Size consistency of a 2-RDM bound: two empty orbitals and one lone pair of the molecule NB=O with its B–O bond stretched to 2.80 Å, far from a copy

A. The molecule BH₂NO (SMILES NB=O), with its B–O bond stretched from 1.20 to 2.80 Å. It lies in the yz plane. We keep 2 electrons in 3 localized RHF/def2-SVP orbitals, and freeze the other 20. Filled in the mean field: 1 = sp(B). Empty: 2 = py(B), 3 = pz(O).

B is a copy of A, with orbitals 4, 5 and 6.

H = Σ h_pq E_pq + ½ Σ (pq|rs)(E_pq E_rs − δ_qr E_ps), where E_pq = a_p†a_q + b_p†b_q, and a and b annihilate up and down electrons. Our bounds are for this finite model, defined by these rounded integrals, with h_pq = h_qp, (pq|rs) = (qp|rs) = (rs|pq) and all others zero. All energies are in millihartree.
h11 = −850, h22 = −631, h33 = −396, h44 = −850, h55 = −631, h66 = −396, h13 = −54, h46 = −54
(11|11) = 473, (11|22) = 428, (11|33) = 267, (22|22) = 485, (22|33) = 204, (33|33) = 765, (44|44) = 473, (44|55) = 428, (44|66) = 267, (55|55) = 485, (55|66) = 204, (66|66) = 765
(12|12) = 75, (13|13) = 36, (23|23) = 5, (45|45) = 75, (46|46) = 36, (56|56) = 5
(11|13) = 54, (22|13) = 60, (33|13) = −100, (44|46) = 54, (55|46) = 60, (66|46) = −100
(12|23) = 18, (45|56) = 18

A and B are so far apart that they don't interact, but we treat them as one system, with one electron removed, so N = 3. Does the error of a lower bound add over the two, and how cheaply can we bound the energy E of the lowest doublet to within 1, using no density matrix that covers a whole molecule? The variational 2-RDM (two-electron reduced density matrix) lower bound, or bootstrap, is a semidefinite program. Its unknowns are the one- and two-body moments (expectation values), and it minimizes ⟨H⟩ under conditions that the true state meets. The moments that it finds, the minimizer, need not be those of any state. They can be taken real, and averaged over spin rotations, the changes of orbitals' signs that leave H unchanged and a common phase of A's orbitals. For an open shell, averaging over rotations makes the program smaller but the bound weaker. We start with the sum rules ⟨N⟩ = 3, ⟨E_pq N⟩ = 3⟨E_pq⟩ and ⟨S²⟩ = ¾, and with ⟨O†O⟩ ≥ 0 for every O that removes two electrons (the P condition), adds two (Q) or moves one (G). At each step we try further conditions, going on to larger ones, up to a limit, if none gains much. We shortlist them by their results, and from that list keep the cheapest that meets the target, or else the cheapest that gains at least two thirds as much as the best.

For orbital 1, say, α1 = a1†a1, β1 = b1†b1, α1′ = 1 − α1, n1 = E11, q1 = n1 − 1, S1 is its spin, and s1 and d1 project on single and double occupation. A configuration lists the number of electrons in each orbital. The upper bound comes from a trial state, here an equal mixture of the two degenerate lowest doublet eigenvectors, at −2096.52. Its main configurations, with their weights rounded down, are 200100 48.0%, 100200 48.0%, 020100 1.2%, 100020 1.2%, 001200 0.66%, 200001 0.66%. Numbers are computed in floating point unless they are called proved. Proved bounds are rounded outwards. Unproved energies and gains can be off by 1 in their last digit, as we round them so that they add up. Working uses the printed numbers, an expectation value given without working uses the unrounded moments, and a 0 may be a small number rounded.

The best way to share the electrons is A with 1 electron and spin ½, at −856.335, and B with 2 electrons and spin 0, at −1240.184, or the reverse. On each alone, P, Q and G leave gaps of 0.00 and 0.00, which add up to 0.00. H has no terms that link A and B, so equally good minimizers can differ in the moments that do, and a difference or violation there may cost no energy.

Step 1. P, Q and G give −2156.76, which leaves a gap of 60.24. We show a few of the moments, rounded, in units of 10⁻³. We mostly pick ones that differ a lot from the trial state's, or that a test below depends on.
moment | meaning | trial state | minimizer
n2 | electrons in py(B) of A | 25 | 164
s1 | sp(B) of A singly occupied | 493 | 641
s4 | sp(B) of B singly occupied | 493 | 641
q1n2 | excess electrons in sp(B) of A times electrons in py(B) of A | −25 | −164
q4n5 | excess electrons in sp(B) of B times electrons in py(B) of B | −25 | −164
S1·S4 | spin correlation of sp(B) of A and sp(B) of B | 0 | −144
E21² | a pair from sp(B) of A to py(B) of A | −157 | −202
Against the trial state, the minimizer changes the terms of H that move no electrons by −56.7. Among the others, it saves most on moving a pair from sp(B) of A to py(B) of A (−3.4), then a pair from sp(B) of B to py(B) of B (−3.4).

From the trial state to the minimizer, A's mean number of electrons goes 1.5000 → 1.5000, its variance 0.2500 → 0.0047 and its squared spin 0.3750 → 0.5590. A's energy changes by −30.12, and B's by −30.12.

At each step we separately build a bound on each molecule's own energy, and may reserve a numbered test for one of them, even if other kinds of test promise more. To find the other numbered tests, we scan thousands of simple inequalities at the minimizer, and pick a few that it breaks, favouring short ones with a large estimated gain.

(1) X = q4 + n5 + n6, the electrons in molecule B less 1, takes integer values, so X² ≥ X.
⟨X⟩ = ⟨q4 + n5 + n6⟩ = 329 + 164 + 7 = 500
⟨X²⟩ = ⟨1 + n5 + n6 − s4 + 2 d5 + 2 d6 + 2 q4n5 + 2 q4n6 + 2 n5n6⟩ = 1000 + 164 + 7 − 641 + 2(30) + 2(0) + 2(−164) + 2(−4) + 2(0) = 254
⟨½X(X − 1)⟩ = ½(254) − ½(500) = −123, which is impossible. The trial state gives 0.

(2) Let F be the part of H on molecule A.
Diagonalizing it for each number of electrons and spin that can occur there, and rounding down to eighths, shows that F is at least: (0, 0) 0, (1, ½) −856.375, (2, 0) −1240.25, (2, 1) −1128.5, (3, ½) −1156.125, (3, 3/2) −1094, (4, 0) −774.625, (4, 1) −779.125, (5, ½) 62.875, (6, 0) 1333.
With X = n1 + n2 + n3 − 1, it follows that F ≥ L = −856.375 − 384 X. This is a subsystem constraint.
As plain numbers, the minimizer has ⟨F⟩ = −1078.38 and ⟨X⟩ = 0.5, so ⟨F − L⟩ = −1078.38 + 856.375 + 384(0.5) = −30.005, which is impossible. The trial state gives 0.12.

Erdahl's T1 condition is ⟨O†O + OO†⟩ ≥ 0 for any sum O of products of three annihilators. The three-body terms cancel. T2 is like T1, but for products of a creator followed by two annihilators. Braces limit O to some orbitals. Doublet or quartet limits O to that spin. We can ask that a few orbitals have a positive reduced density matrix, with only the electron numbers and spins that the other orbitals can complete. Its higher moments are new unknowns, shared with any other condition on those orbitals. A triangle inequality says that the probabilities of an occupation pattern on three spin orbitals and of its opposite have a nonnegative sum.
A condition's cost is its number of Lagrange multipliers: one for an equation or inequality, and r(r + 1)/2 for each spin block with r rows, which makes 2034 for P, Q and G. Its least eigenvalue is that of its matrix at the current minimizer, in the moments' units, with a row for each distinct product of operators. Its gain is the rise in the bound when we add it and solve again. A density matrix has a row for each allowed state. Higher moments are chosen to make the least eigenvalue as large as possible, even where kept conditions share them.
We usually include T1 or T2 on one whole molecule, drawn at random. To search for good orbitals for another condition, we estimate the gains of many choices, solve with up to three of the most promising, and list the best. Other candidates may just take the orbitals of a numbered test. In all we solve with 14 conditions, and list 8.
condition | cost | least eigenvalue | gain
(2) alone | 1 | – | 29.68
(1) alone | 1 | – | 57.34
(1) for every choice of orbitals | 20 | – | 57.42
T1 on {4,5,6} | 37 | −70 | 31.82
quartet T2 on {1,3,5} | 45 | −0.03 | 0.00
density matrix of {1,3,4} | 70 | −1.3 | 2.30
T1 on {1,2,4,5} | 220 | −67 | 39.27
all triangle inequalities | 440 | −67 | 39.27
We keep (1) alone, and the gap falls to 2.90.

Step 2. The unit is now 10⁻⁴.
moment | meaning | trial state | minimizer
s4 | sp(B) of B singly occupied | 4932 | 5172
n2n3 | electrons in py(B) of A times electrons in pz(O) of A | 0 | 94
q1q4 | excess electrons in sp(B) of A times excess electrons in sp(B) of B | −129 | 262
S1·S4 | spin correlation of sp(B) of A and sp(B) of B | 0 | −146
E21² | a pair from sp(B) of A to py(B) of A | −1569 | −1832

A's mean number of electrons goes 1.5000 → 1.5000, its variance 0.2500 → 0.2500 and its squared spin 0.3750 → 0.3897. A's energy changes by −1.45, and B's by −1.45.

(3) X = α4 + β4 + α5 + α6 + β6 − 1 takes integer values, so X(X − 1) ≥ 0.
⟨½X(X − 1)⟩ = ⟨1 − α4 − β4 − α5 − α6 − β6 + α4β4 + α4α5 + β4α5 + α4α6 + β4α6 + α4β6 + β4β6 + α5α6 + α5β6 + α6β6⟩ = 10000 − 7260 − 7260 − 180 − 60 − 60 + 4674 + 1 + 1 + 0 + 20 + 20 + 0 + 24 + 24 + 8 = −48, which is impossible. The trial state gives 0.

(4) This tests the amplitude for moving an electron from sp(B) of A to pz(O) of A with the T2 operators u = b3†a1a2, v = b2†a1a3 and w = b1†a1a2, writing (u,v) for ⟨u†v + vu†⟩.
(u,u) = ⟨α1α2β3′ + α1′α2′β3⟩ = ⟨β3 + α1α2 − α1β3 − α2β3⟩ = 60 + 1 − 20 − 24 = 17
(v,v) = ⟨α1β2′α3 + α1′β2α3′⟩ = ⟨β2 − α1β2 + α1α3 − β2α3⟩ = 180 − 1 + 0 − 24 = 155
(w,w) = ⟨α1β1′α2 + α1′β1α2′⟩ = ⟨β1 − α1β1 + α1α2 − β1α2⟩ = 7260 − 4674 + 1 − 1 = 2586
(u,v) = ⟨−a3†b3†b2a2⟩ = −32
(u,w) = ⟨b3†b1 − b3†b1α1 − b3†b1α2⟩ = 285 − (−8) − (−4) = 297
(v,w) = ⟨−a2†b2†b1a3⟩ = 2
For O = 9u + 2v − w, (O,O) = 81(17) + 4(155) + 2586 + 36(−32) − 18(297) − 4(2) = −1923, which is impossible. The trial state gives 21.5.

(5) Let F be the part of H on molecule B.
Diagonalizing it for each number of electrons and spin that can occur there shows that F is at least: (0, 0) 0, (1, ½) −856.375, (2, 0) −1240.25, (2, 1) −1128.5, (3, ½) −1156.125, (3, 3/2) −1094, (4, 0) −774.625, (4, 1) −779.125, (5, ½) 62.875, (6, 0) 1333.
With X = n4 + n5 + n6 − 2 and T = S4 + S5 + S6, it follows that F ≥ L = −1240.5 − 203 X + 139 X² + 56 T².
As plain numbers, the minimizer has ⟨F⟩ = −1049.71, ⟨X⟩ = −0.5, ⟨X²⟩ = 0.5 and ⟨T²⟩ = 0.3897, so ⟨F − L⟩ = −1049.71 + 1240.5 + 203(−0.5) − 139(0.5) − 56(0.3897) ≈ −2.03, which is impossible. The trial state gives 0.24.

Three sets in braces give the orbitals for each of O's three factors.
We solve with 20 conditions, and list 12. From a long list like this one we also drop some at random, but never the best of all.
condition | cost | least eigenvalue | gain
(3) alone | 1 | – | 1.45
(5) alone | 1 | – | 1.00
(4) with any coefficients | 6 | −23 | 0.21
(1) for every choice of orbitals | 20 | – | 0.08
T1 on {4,5,6} | 37 | −97 | 1.42
quartet T2 on {1,2,3} | 45 | −25 | 0.27
T2 on {4,6}†{5}{4,6} | 46 | −24 | 0.32
(3) for every choice of orbitals | 60 | – | 2.81
density matrix of {1,4,5} | 70 | −17 | 1.21
quartet T2 on {4,6}†{3,5,6}{4,5,6} | 78 | −24 | 0.25
T2 on {1,2,3}†{1}{2,3} | 99 | −23 | 0.25
T1 on {1,2,3,6} | 220 | −97 | 1.42
The last addition has cut the gain of (1) for every choice of orbitals from 57.42 to 0.08. We keep (3) for every choice of orbitals, and the gap falls to 0.09.

In place of our additions, the density matrices of {1,2,3} and {4,5,6} would treat each molecule exactly, cost 140 and leave 0.00. Since H conserves A's number of electrons, we could also fix it with further sum rules, and take the least of the bounds for all possible numbers. For those nearest the trial state's, P, Q and G alone then give −1157.40 for 0, −2096.52 for 1, −2096.52 for 2 and −1157.40 for 3.

T2′ extends T2 by letting each of its two squares add its own single annihilators, on any of the same orbitals, to O.
Our two additions cost 61, and meet the target. Leaving out each addition in turn would lose 0.10 and 2.81. So (1), the costliest that the target can spare, could now be dropped, which would save 1 and leave a gap of 0.19. For comparison, P, Q and G would leave 3.30 with all of T1 at a cost of 2695, or 59.81 with all of T2′ at a cost of 30201.

For the member of the multiplet with Sz = S, which S₊ annihilates, instead of the average over rotations, P, Q and G alone would cost 5772 and leave an energy gap of 39.01.

For the conditions that we kept, the Lagrange multipliers write H as a constant plus terms with nonnegative expectation values (a sum-of-squares certificate, too long to print). Rounding them and the trial state, checking in exact arithmetic and rounding the result outwards proves −2096.62 ≤ E ≤ −2096.51.
Evaluating the certificate in the trial state shows where the remaining gap is, rounded so as to add up: 0.07 in P and 0.02 in G. The other conditions have under 0.01 each.